Two-dimensional B³⁺: finding a lower bound with a short, complete proof

Electrons 1 and 2 move in the xy plane around a fixed nucleus of charge 5. Their distances from it are a and b, and from each other u, and ∇ acts on the coordinates of both. E is the ground-state energy. In units of 1/5 bohr and 25 hartree
  H = −∇²/2 + V, with V = −1/a − 1/b + 1/(5u).
A large variational calculation gives E ≈ −3.55374 (computed), and the continuum starts at −2. The task is to prove a lower bound without a basis set.

The configurations are |a − b| ≤ u ≤ a + b. The cosines of the triangle's angles at 1, 2 and the nucleus are c₁ = (a² + u² − b²)/(2au), c₂ = (b² + u² − a²)/(2bu) and c = (a² + b² − u²)/(2ab). The lowest state is unique and has no nodes, so it is a function of a, b and u that is symmetric in a and b. With Δ = ∇²,
  |∇a|² = 1, |∇b|² = 1, |∇u|² = 2, ∇a·∇b = 0, ∇a·∇u = c₁, ∇b·∇u = c₂, Δa = 1/a, Δb = 1/b, Δu = 2/u.

The local energy of φ = exp(−S) is
  W = Hφ/φ = V + ΔS/2 − |∇S|²/2.
For any state ψ of this form, integration by parts gives ⟨ψ|H − W|ψ⟩ = ∫|∇ψ − ψ∇φ/φ|²/2 ≥ 0, so E ≥ inf W (Barta's inequality). Here S must be finite inside the region. It may have cusps, but no kink across a surface, which would add a delta function to W. To be checked by hand, the proof must be short, so allow at most 30 terms in the numerator of W minus a constant, as one fraction in a, b and u. Limits are for ε → 0⁺. Proved bounds are rounded outwards.

A beam search adds simple terms to S one at a time, within that limit, with constants sized from the variational calculation. At each step it keeps up to three forms of S, judged by their gap to the computed E and the length of the numerator, and in all it tries about 16. The steps below retrace the winning form, and show in hindsight that all but the last fall short of the final bound. Each new term is compared with others that are picked afterwards, from those that do clearly worse, or from the best few of those that are too long for the search.

Start with S = α(a + b), for which
  W = (α − 2)/(2a) + (α − 2)/(2b) + 1/(5u) − α².
A search over simple configurations finds a few that bound inf W from above.
  At a = 0.2 + ε, b = ε, u = 0.2 (electron 2 at the nucleus, in line on the same side of the nucleus), εW tends to C₁ = α/2 − 1, which must not be negative.
  At a = 2/ε, b = 1/ε, u = 1/ε (both far away, in line on the same side of the nucleus), W tends to W₁ = −α².
So inf W ≤ W₁ + 7C₁ = −α² + 7α/2 − 7 = −63/16 − (4α − 7)²/16. Whatever the coefficients, that is at most −3.93.

Some candidates for a term βf, with all the coefficients optimized (computed):
  f | terms in the numerator | best β | inf W
  ln(1 + a² + b²) | 24 | no gain (meaning under about 1% of what is left to gain)
  ln(1 + a) + ln(1 + b) | 24 | 0.23 | −3.82
  a²/(1 + a) + b²/(1 + b) | 60 | −0.20 | −3.84
The winning form has f = ln(1 + a) + ln(1 + b), for which Δf = 1/(a(1 + a)) − 1/(1 + a)² + 1/(b(1 + b)) − 1/(1 + b)², so that S = α(a + b) + β(ln(1 + a) + ln(1 + b)).
The optimum has α ≈ 1.79 and β ≈ 0.231. To leave room to round the coefficients, aim for E ≥ −3.85. No short proof of that is found, so settle for E ≥ −3.9.

Round the coefficients to fractions one at a time, optimizing the rest again. Repeat with larger denominators, and keep the shortest proof found. With S = 11(a + b)/6 + (ln(1 + a) + ln(1 + b))/6,
  ∂S/∂a = 11/6 + 1/(6(1 + a)) = (12 + 11a)/(6(1 + a))
  ∂S/∂b = 11/6 + 1/(6(1 + b)) = (12 + 11b)/(6(1 + b))
  ∂S/∂u = 0
  ΔS = 11/(6a) + 11/(6b) + 1/(6a(1 + a)) − 1/(6(1 + a)²) + 1/(6b(1 + b)) − 1/(6(1 + b)²)
Multiply W + 3.9 by D = 360abu(1 + a)²(1 + b)², which is positive, one part at a time:
  D(V + 3.9) = 72ab − 360au − 360bu + 144a²b − 720a²u + 144ab² − 36abu − 720b²u + 72a³b − 360a³u + 288a²b² + 1008a²bu + 72ab³ + 1008ab²u − 360b³u + 144a³b² + 684a³bu + 144a²b³ + 4176a²b²u + 684ab³u + 72a³b³ + 2448a³b²u + 2448a²b³u + 1404a³b³u
  DΔS/2 = 360au + 360bu + 720a²u + 1320abu + 720b²u + 360a³u + 1650a²bu + 1650ab²u + 360b³u + 660a³bu + 1320a²b²u + 660ab³u + 330a³b²u + 330a²b³u
  D|∇S|²/2 = 5abu(1 + b)²(12 + 11a)² + 5abu(1 + a)²(12 + 11b)²
    = 1440abu + 2760a²bu + 2760ab²u + 1325a³bu + 5280a²b²u + 1325ab³u + 2530a³b²u + 2530a²b³u + 1210a³b³u
  N = D(W + 3.9) = 72ab + 144a²b + 144ab² − 156abu + 72a³b + 288a²b² − 102a²bu + 72ab³ − 102ab²u + 144a³b² + 19a³bu + 144a²b³ + 216a²b²u + 19ab³u + 72a³b³ + 248a³b²u + 248a²b³u + 194a³b³u
W is lowest near a = 2, b = 0, u = 2, so try simple squares, including some that are small there, along with factors that can't be negative in any configuration, and choose among them by linear programming:
  N = ab(14 + 11u)(2 − a − b)² + 2ab(100 + 29a + 29b)(a + b − u) + 16ab + 144a²b² + 144a³b² + 8a³bu + 144a²b³ + 194a²b²u + 8ab³u + 72a³b³ + 248a³b²u + 248a²b³u + 194a³b³u
In the final forms, every term is a product of squares and of factors that are nonnegative in the allowed ranges, so W ≥ −3.9 everywhere, and E ≥ −3.9.